The magnetization curve of the spin-1 Heisenberg period-three chain with single-ion anisotropy

Each cell n ∈ ℤ has spins aₙ, bₙ and cₙ of length 1 (ħ = 1), and

H = H₀ − h Sᶻ_total, with H₀ = Σₙ [aₙ·bₙ + 0.5 bₙ·cₙ + 0.75 cₙ·aₙ₊₁ − 0.5 [(aᶻₙ)² + (bᶻₙ)² + (cᶻₙ)²]].

Bound M, the ground state's Sᶻ per cell, for h ≥ 0.

Bounds on energies, M and h are rounded outwards (lower ones down, upper ones up). Widths come from the printed bounds.

Let e(h) be the ground-state energy per cell. At h = 1.6, the translates of

K = a₂·b₂ + 0.5 b₂·c₂ + 0.25 c₁·a₂ + 0.5 c₂·a₃ − 0.25 (aᶻ₂)² − 0.25 (aᶻ₃)² − 0.5 (bᶻ₂)² − 0.25 (cᶻ₁)² − 0.25 (cᶻ₂)² − aᶻ₂ − 0.6 aᶻ₃ − 1.6 bᶻ₂ − 0.25 cᶻ₁ − 1.35 cᶻ₂

add up to H. The lowest sectors of K begin at −5.210 for total Sᶻ = 1 (45 states), −5.264 for 2 (30), −5.278 for 3 (15) and −4.904 for 4 (5). So e(1.6) ≥ −5.278.

Below, L ≤ e comes in the same way from clusters of up to seven spins, with optimized weights. These are separate certificates, which are not printed, and L(1.6) = −5.206 improves on the bound from K. A matrix-product state with ⟨H₀⟩ ≤ ε and magnetization m (both rounded safely) gives e ≤ U = ε − hm, rounded up. Reversing all spins shows that M ≥ 0 for h > 0. A ground state at h is a trial state at h′, so (h′ − h)M ≤ U(h) − L(h′), and the best h′ on each side gives the last column. A cluster certificate proves M = 3 for h > 2.573.

h | ε | m | U | L | proved M
0 | −4.3542 | 0 | −4.3542 | −4.372 | within ±0.068
0.2 | −4.3542 | 0 | −4.3542 | −4.374 | 0 to 0.11
0.4 | −4.3542 | 0 | −4.3542 | −4.382 | 0 to 0.21
0.6 | −4.3542 | 0 | −4.3542 | −4.395 | 0 to 0.44
0.8 | −3.8845 | 0.6437 | −4.3994 | −4.441 | 0.04 to 1.01
1 | −3.5932 | 1 | −4.5932 | −4.604 | 0.76 to 1.03
1.2 | −3.5932 | 1 | −4.7932 | −4.8019 | 0.946 to 1.032
1.4 | −3.5932 | 1 | −4.9932 | −5.0019 | 0.973 to 1.064
1.6 | −3.5932 | 1 | −5.1932 | −5.206 | 0.98 to 1.15
1.8 | −3.1803 | 1.2344 | −5.4022 | −5.422 | 1.00 to 1.58
2 | −2.3455 | 1.6739 | −5.6933 | −5.717 | 1.35 to 1.98
2.2 | −1.6707 | 2 | −6.0707 | −6.089 | 1.76 to 2.29
2.4 | −0.6909 | 2.4258 | −6.5128 | −6.527 | 2.11 to 2.69
2.6 | 0.75 | 3 | −7.05 | −7.05 | 3

The trial energy −4.3542 exceeds L(0.8) by at most 0.0868, so M ≤ 0.0868/(0.8 − h) below 0.8. For 0 < h ≤ 0.45, this keeps M within 0 to 0.25. The trial state at h = 0 has, averaged over n, ⟨aₙ·bₙ⟩ = −1.476, ⟨bₙ·cₙ⟩ = −1.176, ⟨cₙ·aₙ₊₁⟩ = −1.321, ⟨(aᶻₙ)²⟩ = 0.844, ⟨(bᶻₙ)²⟩ = 0.862 and ⟨(cᶻₙ)²⟩ = 0.893.

The trial energy −3.5932 − h exceeds L(1) by at most 0.0108 and L(1.8) by at most 0.0288, so 1 − 0.0108/(h − 1) ≤ M ≤ 1 + 0.0288/(1.8 − h) in between. For 1.15 ≤ h ≤ 1.45, this keeps M within 0.92 to 1.09, where 1 is 1/3 of saturation. The trial state at h = 1 has, averaged over n, ⟨aᶻₙ⟩ = −0.383, ⟨bᶻₙ⟩ = 0.562, ⟨cᶻₙ⟩ = 0.821, ⟨aₙ·bₙ⟩ = −1.666, ⟨bₙ·cₙ⟩ = 0.220, ⟨cₙ·aₙ₊₁⟩ = −1.147, ⟨(aᶻₙ)²⟩ = 0.736, ⟨(bᶻₙ)²⟩ = 0.766 and ⟨(cᶻₙ)²⟩ = 0.852.

At h = 1.4, the rows 1 and 1.6 give (−4.604 + 4.9932)/0.4 ≤ M ≤ (−4.9932 + 5.206)/0.2. That interval depends on the cluster (a run of sites in the order a₁, b₁, c₁, a₂, …) as follows. The row c₁…a₃ beats the −5.278 of K on the same cluster, because K has simple weights in place of the optimal ones.

best of up to three clusters of each length, by the sum of both L | L(1) | L(1.6) | M(1.4) | width, as a part of saturation | time
b₁…b₂ | −4.682 | −5.269 | 0.77 to 1.38 | 20% | 0.08 s
c₁…a₃ | −4.638 | −5.219 | 0.88 to 1.13 | 8.3% | 0.2 s
c₁…b₃ | −4.621 | −5.215 | 0.93 to 1.11 | 6.0% | 0.7 s
first table (up to 7 spins) | −4.604 | −5.206 | 0.973 to 1.064 | 3.0% | 2 s

The rounded table can't prove an exactly flat plateau, but it limits how wide one can be. A state of magnetization M has ⟨H₀⟩ ≥ L + hM for every row of the first table. To be a ground state it must lie at or below every trial energy, which is possible only between the fields listed here for chosen values of M.

M | ⟨H₀⟩ ≥ | lowest h | highest h
0 | −4.372 | 0 | (−3.8845 + 4.372)/0.6437 ≤ 0.76
1 | −3.6019 | (−3.6019 + 3.8845)/(1 − 0.6437) ≥ 0.79 | (−3.1803 + 3.6019)/(1.2344 − 1) ≤ 1.80
2 | −1.689 | (−1.689 + 2.3455)/(2 − 1.6739) ≥ 2.01 | (−0.6909 + 1.689)/(2.4258 − 2) ≤ 2.35